Building the Kantorovich potential of four electrons on 9 sites of a square lattice

A finite lattice model has four electrons, at most one per site. The sites are A (0,0), B (1,0), C (0,1), D (1,1), E (2,1), F (3,1), G (0,2), H (1,2), J (2,2):

  A B
  C D E F
  G H J

The screened pair energy 120 exp(−r/2)/r is rounded to w = 73, 42, 22, 18, 10, 9, 8 at squared distances r² = 1, 2, 4, 5, 8, 9, 10. The mean occupations are ρ = A 0.3, B 0.5, C 0.5, D 0.7, E 0.5, F 0.2, G 0.4, H 0.5, J 0.4. A plan is a mixture of configurations (lists of occupied sites) with these means, and V is the least mean repulsion of any plan. No quantum state with these occupations has less.

The pair energies are
   B  C  D  E  F  G  H  J
A 73 73 42 18  8 22 18 10
B    42 73 42 18 18 22 18
C       73 22  9 73 42 18
D          73 22 42 73 42
E             73 18 42 73
F                 8 18 42
G                   73 22
H                      73

Given any potential u on the sites, call a configuration's repulsion minus its sum of u its net energy. If c is the lowest of the 126 net energies, averaging gives V ≥ c + Σ u_i ρ_i. Start from u = 0. The lowest configuration is AFGJ, so V ≥ c = 8 + 22 + 10 + 8 + 42 + 22 = 112.

If every lowest configuration has at most k electrons in a set S, but ρ(S) > k, raising u on S by δ gains δ(ρ(S) − k), until a fuller configuration ties. Each step scans many sets for an S with a large gain. It lists the configurations that are lowest, then one that ties with them soonest and its present net energy.
1. S = DEHJ has ρ = 2.1 but gets 1 from AFGJ. AEGJ has 2 there, at 163, so δ = 51. Now u = (0, 0, 0, 51, 51, 0, 0, 51, 51), c = 61, V ≥ 168.1.
2. S = CDE has ρ = 1.7 but gets at most 1 from AEGJ, AFGJ. CDFJ has 2 there, at 206 − 51 − 51 = 104, so δ = 43. Now u = (0, 0, 43, 94, 94, 0, 0, 51, 51), c = 18, V ≥ 198.2.
3. S = BD has ρ = 1.2 but gets at most 1 from AEGJ, CDFJ, CEFH. BDFJ has 2 there, at 215 − 94 − 51 = 70, so δ = 52. Now u = (0, 52, 43, 146, 94, 0, 0, 51, 51), c = −34, V ≥ 208.6.
4. S = ACGH has ρ = 1.7 but gets at most 1 from BDFJ, BDGJ, CDFJ. BCEH has 2 there, at 212 − 52 − 43 − 94 − 51 = −28, so δ = 6. Now u = (6, 52, 49, 146, 94, 0, 6, 57, 51), c = −40, V ≥ 212.8.
5. S = CDGH has ρ = 2.1 but gets 2 from BCEH, BDGJ, CDFJ. CDEH has 3 there, at 325 − 49 − 146 − 94 − 57 = −21, so δ = 19. Now u = (6, 52, 68, 165, 94, 0, 25, 76, 51), c = −78, V ≥ 214.7.
6. S = AFGH has ρ = 1.4 but gets 1 from BCEH, BDGJ, CDEH, CDFJ. ADEG has 2 there, at 215 − 6 − 165 − 94 − 25 = −75, so δ = 3. Now u = (9, 52, 68, 165, 94, 3, 28, 79, 51), c = −81, V ≥ 215.9.
7. S = ACGHJ has ρ = 2.1 but gets 2 from ADEG, ADEH, BCEH, BDGJ, CDEH, CDFJ. ADGJ has 3 there, at 180 − 9 − 165 − 28 − 51 = −73, so δ = 8. Now u = (17, 52, 76, 165, 94, 3, 36, 87, 59), c = −97, V ≥ 216.7.
8. S = FGH has ρ = 1.1 but gets 1 from ADEG, ADEH, ADGJ, BCEH, BDGJ, CDEH, CDFJ. CDFH has 2 there, at 237 − 76 − 165 − 3 − 87 = −94, so δ = 3. Now u = (17, 52, 76, 165, 94, 6, 39, 90, 59), c = −100, V ≥ 217.

The lowest configurations can now be mixed into ρ, and such a plan attains the bound:
probability | configuration | repulsion | sum of u
0.3 | BCEH | 42 + 42 + 22 + 22 + 42 + 42 = 212 | 312
0.2 | BDGJ | 73 + 18 + 18 + 42 + 42 + 22 = 215 | 315
0.1 | ADEG | 42 + 18 + 22 + 73 + 42 + 18 = 215 | 315
0.1 | ADEH | 42 + 18 + 18 + 73 + 73 + 42 = 266 | 366
0.1 | ADGJ | 42 + 22 + 10 + 42 + 42 + 22 = 180 | 280
0.1 | CDFH | 73 + 9 + 42 + 22 + 73 + 18 = 237 | 337
0.1 | CDFJ | 73 + 9 + 18 + 22 + 42 + 42 = 206 | 306
Hence V = 0.3·212 + 0.2·215 + 0.1·215 + 0.1·266 + 0.1·180 + 0.1·237 + 0.1·206 = 217, which is 97.36 below the mean field, Σ_{i<j} w_ij ρ_i ρ_j = 314.36. Relative to that 97.36, the gap was 108% initially, 19% after step 2, 4.3% after step 4, 1.1% after step 6 and 0.31% after step 7.

A state with this density exceeds V by its mean net energy above c. The next configurations are ADFH (3 above), CDEJ (7 above), DFGJ (9 above), BDFH (13 above), DEGJ (13 above) and BCDJ (14 above). So any state with this density, quantum or classical, whose repulsion is at most 217.3 has at least 90% of its probability on the eight lowest ones.